Delsarte–Yudin bounds for 53 particles on the sphere S³ with the flat-topped repulsion exp(−(r/0.8)⁸)

N = 53 classical particles lie on the unit sphere in ℝ⁴, and r is the chord between two. The energy E sums exp(−(r/0.8)⁸) over all 1378 pairs, and E₀ is its minimum. Particles may coincide.

Bounds are rounded outwards (lower ones down, upper ones up). Gaps and the slack on the trial come from the printed bounds, and shares of the slack are rounded so that they add up.

Write exp(−(r/0.8)⁸) as f(t), with t = x·y = 1 − r²/2. The zonal polynomials of S³ are P₁ = t, P₂ = (4t² − 1)/3, P₃ = 2t³ − t, P₄ = (16t⁴ − 12t² + 1)/5, P₅ = (16t⁵ − 16t³ + 3t)/3, … By the addition theorem, each structure factor S_k = 1 + (2/53) Σ_pairs P_k(t) is a sum of squares. For h = Σ c_k P_k,
E = 1404.5 c₀ − 26.5 h(1) + Σ_pairs (f − h) + 26.5 Σ_(k≥1) c_k S_k,
so E₀ ≥ 1404.5 c₀ − 26.5 h(1) if h ≤ f and c₁, c₂, … ≥ 0. Numerically f = 0.0918 + 0.297 P₁ + 0.456 P₂ + 0.434 P₃ + 0.218 P₄ − 0.0758 P₅ − 0.283 P₆ − 0.300 P₇ + … The negative P₅ term rules out h = f.

Linear programs find h, and interval arithmetic proves h ≤ f. The dual optimum (uncertified) gives a particle w partners at each contact point t, and its first negative S_k shows the least degree worth trying next. Up to degree 2 nothing beats h = 0 noticeably.
degree | t (w) with w ≥ 0.01 | f(t) | lower bound | next S_k ≤ −0.002 (k ≤ 20) | seconds
3 | −0.516 (25.4), 0.454 (26.6) | <10⁻¹², 0.0002 | 0.1 | S₄ = −8.6 | 0.04
4 | −1 (3.6), −0.304 (28.2), 0.548 (20.3) | <10⁻¹², <10⁻¹², 0.019 | 10.1 | S₅ = −8.6 | 0.04
5 | −0.762 (10), −0.157 (23.5), 0.535 (17.8), 1 (0.79) | <10⁻¹², <10⁻¹², 0.012, 1 | 26.35 | S₉ = −2.9 | 0.03
9 | −0.811 (7), −0.458 (8.1), −0.097 (18.8), 0.535 (17.4), 1 (0.84) | <10⁻¹², <10⁻¹², <10⁻¹², 0.012, 1 | 27.54 | S₁₀ = −0.67 | 0.06
12 | −0.802 (7.6), −0.4 (9.1), −0.083 (17.1), 0.534 (17.4), 1 (0.85) | <10⁻¹², <10⁻¹², <10⁻¹², 0.011, 1 | 27.58 | – | 0.04

The best of 300 descents puts the particles on 26 sites, to within r = 0.02: 4 sites holding 3, 19 sites holding 2 and 3 sites holding 1. Between sites t runs from −0.98 to 0.605. Its S_k start 0.075, 0.11, 0.079, 0.14, 0.16, 4.7, 4.8. Its verified energy gives 27.58 ≤ E₀ ≤ 34.99. Relative to the upper bound, the gap is 100% at degree 3, 71% at 4, 25% at 5, 21% at 9 and 21% at 12.

A short certificate is exactly
h = 0.0382 + 0.14 P₁ + 0.236 P₂ + 0.275 P₃ + 0.197 P₄ + 0.095 P₅ + 0.018 P₉,
with h ≤ f proved on 17 subintervals. It has h(1) = 0.9992 against f(1) = 1, so E₀ ≥ 27.17. Its slack on the trial is 7.82. From unrounded values, the S_k supply 36.6% of that, including S₁ (3.5%), S₂ (8.8%), S₃ (7.4%), S₄ (9.6%), S₅ (5.1%) and S₉ (2.2%). The table shares out the rest, assigning the trial's pairs to the nearest local minimum of f − h.
t | P₁, P₂, P₃, P₄, P₅, P₉ | f | h | pairs | share of slack
−0.811 | −0.811, 0.544, −0.256, 0.006, 0.163, 0.006 | <10⁻¹² | −0.0007 | 152 | 14.1%
−0.441 | −0.441, −0.074, 0.269, −0.146, −0.073, 0.11 | <10⁻¹² | −0.0005 | 323 | 3.5%
−0.095 | −0.095, −0.321, 0.093, 0.179, −0.09, −0.082 | <10⁻¹² | −0.0002 | 370 | 8.2%
0.535 | 0.535, 0.048, −0.229, −0.225, −0.048, −0.071 | 0.0116 | 0.0115 | 502 | 37.3%
1 | 1, 1, 1, 1, 1, 1 | 1.0000 | 0.9992 | 31 | 0.3%

The same h gives E₀ ≥ 0.0191N² − 0.4996N for every N.
N | lower | trial's sites × occupancy | upper
51 | 24.19 | 3×3 + 19×2 + 4×1 | 31.74
52 | 25.66 | 4×3 + 19×2 + 2×1 | 34.26
53 | 27.17 | 4×3 + 19×2 + 3×1 | 34.99
54 | 28.71 | 4×3 + 20×2 + 2×1 | 36.52
55 | 30.29 | 5×3 + 19×2 + 2×1 | 38.53

Must particles come close? If all pairs have r ≥ r₀, h ≤ f is only needed there, and degree 20 gives E ≥ 28.23 for r₀ = 0.1, E ≥ 30.99 for r₀ = 0.2 and E ≥ 36.35 for r₀ = 0.3. The last exceeds the upper bound, so every ground state has a pair with r < 0.3.